Onsager's bound for 60 line charges in a round harmonic trap

60 classical line charges (or point vortices) move in a plane, each of charge q = 1. A pair at distance r has the energy −qq′ ln r, and the trap gives each particle ρ²/2, where ρ is its distance from the centre. A charge 10 of the same sign is fixed at the centre. Enclose the lowest energy E₀.

Bounds are rounded outwards (lower ones down, upper ones up). Gaps come from the printed bounds.

Onsager's idea is to smear each charge over a disc of radius a. By Newton's theorem that can only lower the repulsions, and it adds the self-energy q²(1/8 − ½ ln a). The result is a charged fluid, whose energy is convex in its density, so it can't lie below the fluid's equilibrium.

The fluid. A layer that encloses the charge y balances at ρ² = y, and adds (y/2)(1 − ln y) per unit charge, whose integral is y²(3/8 − ¼ ln y). Here y runs from 10 to 70, so ρ runs from 3.1623 to 8.3666 and the energy is −3346.84204.

Smearing also raises a particle's trap energy by (1/4)qa². The two costs are least at a² = q, when the disc has the fluid's density, and then total q²(3/8 − ½ ln a). So a = 1, and with the unrounded a each particle costs 0.375. Subtracting 22.50000 gives E₀ ≥ −3369.343.

The best of 300 numerical descents gives −3369.343 ≤ E₀ ≤ −3369.103. Its particles lie at these ρ:
fluid | crystal | 2a | median distance to the nearest particle
3.16–8.37 | 14 at 4.04–4.09, 20 at 5.73–5.86, 26 at 7.50–7.53 | 2.00 | 1.78

Overlapping discs account for 13.5% of the gap (uncertified, from unrounded values): 108 pairs within 2.00, the closest at 1.76. The rest is the smeared crystal's energy above the fluid's. Relative to Σq² = 60, the gap is 0.40%. Other shapes, each at its best size, do no better:
smearing | lower bound | gap
hollow rings | −3372.24 | 5.2%
Gaussian clouds | −3370.51 | 2.3%